Temple's bound by hand for the lowest Pᵉ level of charges −3, −1, +12 with masses 5, 1, 45

Particles 1, 2 and 3 have charges −3, −1, +12 and masses 5, 1, 45, and move in continuous space. With ħ = 1,
H = p₁²/10 + p₂²/2 + p₃²/90 − 36/r₁ − 12/r₂ + 3/r₁₂,
where r₁ and r₂ are measured from particle 3 and p₃ = −p₁ − p₂.
The Pᵉ sector has L = 1 and even parity. It has no s orbitals, so its continuum starts at E∞ = −729, the 2p energy of the pair (1, 3), whose reduced mass is 4.5. Enclose its lowest level E₁ with a single exponential, relative to the binding energy B = E∞ − E₁.

Bounds are rounded outwards (lower ones down, upper ones up). Gaps and the final percentages come from the printed numbers.

Removing the recoil. Particle 3's kinetic energy and a share of particle 1's attraction form a hydrogenic problem, with no s wave in this sector, so p₃²/90 − 3.6/r₁ ≥ −45 × 3.6²/8. That leaves an atom with a fixed centre:
H ≥ H′ = p₁²/10 + p₂²/2 − 32.4/r₁ − 12/r₂ + 3/r₁₂ − 72.9

The next level. Removing the positive term 3/r₁₂ lowers the first levels to −747 (2p2p), −737 (2p3p) and −733.5 (2p4p). On 2p2p and 2p3p, r₁₂ has the matrix D ≈ [0.418033, −0.147121; −0.147121, 1.04227], and by Cauchy–Schwarz 1/r₁₂ is at least the operator that is D⁻¹ on them and 0 elsewhere (Bazley's projection). Adding 3D⁻¹ to their energies gives [−739.4484, 1.0659; 1.0659, −733.9712], with eigenvalues −739.649 and −733.771. 2p4p and the higher states stay put, so, rounding down, E₂ ≥ −733.78. With no level in between, (H − E₁)(H + 733.78) ≥ 0, which is Temple's E₁ ≥ ⟨H⟩ − σ²/(−733.78 − ⟨H⟩) for a state with ⟨H⟩ < −733.78 and variance σ².

An uncorrelated function. Take φ = A exp(−81r₁ − 2.4r₂), with wⱼ = xⱼ + iyⱼ, A = w₁z₂ − z₁w₂ and θᵢ the angle at particle i:
Hφ/φ = −731.944 − 532/(75r₂) + 3/r₁₂ − 4.32 cos θ₃.
Here ⟨1/r₂⟩ = 1.2, ⟨1/r₁₂⟩ ≈ 1.199 and ⟨cos θ₃⟩ = 0, so ⟨H⟩ ≈ −731.9440 − 8.5120 + 3.5970 = −736.859. Also ⟨1/r₁₂²⟩ ≈ 1.915, ⟨1/r₂²⟩ = 1.92, ⟨1/(r₂r₁₂)⟩ ≈ 1.915, ⟨cos² θ₃⟩ = 0.2 and ⟨cos θ₃/r₁₂⟩ ≈ 0.01177. The covariances of 1/r₂, 1/r₁₂ and cos θ₃ are
[0.480, 0.476, 0; 0.476, 0.477, 0.0118; 0, 0.0118, 0.200].
Weighted by the coefficients in Hφ/φ, the diagonal gives 24.2 + 4.3 + 3.7 and the cross terms −20.6, so σ² ≈ 11.6. Subtracting 11.6/3.079 gives −740.63 ≤ E₁ ≤ −736.859.

A correlated function. Take φ = A exp(−81r₁ − 4r₂ − 0.4r₁₂):
Hφ/φ ≈ −737.27378 − 172/(45r₂) + 3.96/r₁₂ − 6.48 cos θ₁ − 1.6 cos θ₂ − 7.2 cos θ₃.
Here ⟨1/r₂⟩ ≈ 2.19942, ⟨1/r₁₂⟩ ≈ 2.19419, ⟨cos θ₁⟩ ≈ 0.0492392, ⟨cos θ₂⟩ ≈ 0.997093 and ⟨cos θ₃⟩ ≈ 0.00492392, so ⟨H⟩ ≈ −737.27378 − 8.40667 + 8.68899 − 0.31907 − 1.59535 − 0.03545 = −738.94133, which rounds up to −738.9413. The covariances of 1/r₂, 1/r₁₂, cos θ₁, cos θ₂ and cos θ₃ are
[1.6109, 1.5784, 0.038973, −0.0059039, −2.9155e-5; 1.5784, 1.5893, −2.8802e-4, −0.0058324, 0.038973; 0.038973, −2.8802e-4, 0.19969, −1.4401e-4, −0.19884; −0.0059039, −0.0058324, −1.4401e-4, 6.1807e-5, −1.4577e-4; −2.9155e-5, 0.038973, −0.19884, −1.4577e-4, 0.20004].
Weighted by the coefficients in Hφ/φ, the diagonal gives 23.534 + 24.923 + 8.385 + 0.0002 + 10.370 and the cross terms −66.619, so σ² ≈ 0.593. Subtracting 0.593/5.1613 gives −739.057 ≤ E₁ ≤ −738.9413.

For scale, a separate calculation with 111 Hylleraas terms gives −738.9423451 ≤ E₁ ≤ −738.9423393, whose upper end gives B ≈ 9.94. These are several choices of exp(−αr₁ − βr₂ + γr₁₂), some tuned on a coarse grid:
choice | α, β, γ | E₁ ≤ | σ² | E₁ ≥ | gap/B
hydrogenic | 81, 5.8695…, 0 | −737.849 | 43.1 | −748.45 | 1.1
tuned for ⟨H⟩ at γ = 0 | 81, 4.4, 0 | −738.924 | 11.08 | −741.08 | 0.22
tuned for Temple at γ = 0 | 81, 2.4, 0 | −736.859 | 11.6 | −740.63 | 0.38
tuned for ⟨H⟩ | 81, 4, −0.4 | −738.9413 | 0.593 | −739.057 | 0.012
tuned for Temple | 81, 4, −0.4 | −738.9413 | 0.593 | −739.057 | 0.012
exact cusps | 81, 5.8695…, 1.25 | −738.607 | 189 | −777.8 | 3.9

One more term, ψ = (1 + t f) A exp(−81r₁ − 4r₂ − 0.4r₁₂), with t chosen for the lower bound:
f | t | E₁ ≤ | σ² | E₁ ≥ | gap/B
r₂² | 0.13 | −738.926 | 0.636 | −739.050 | 0.012
The table leaves out f = r₁₂, r₁₂², r₁r₂ cos θ₃, (r₁ − r₂)², r₁r₂, r₁, r₂ and (r₁₂ − r₂), each of which removes under 3% of the lower bound's error. For f = r₂², in Lehmann's form, E₁ ≥ −733.78 + ‖(H + 733.78)ψ‖²/⟨ψ|H + 733.78|ψ⟩ ≈ −733.78 − (27.23 + 20.46t + 5.281t²)/(5.161 + 3.977t + 0.6431t²), which at t = 0.13 is at least −739.050.

Measured from −738.9423393, that function's upper bound is 0.16% of B higher and its lower bound 1.1% lower, against 81% without repulsion. Bazley's small matrix itself gives E₁ ≥ −739.65, which is 7.1% lower.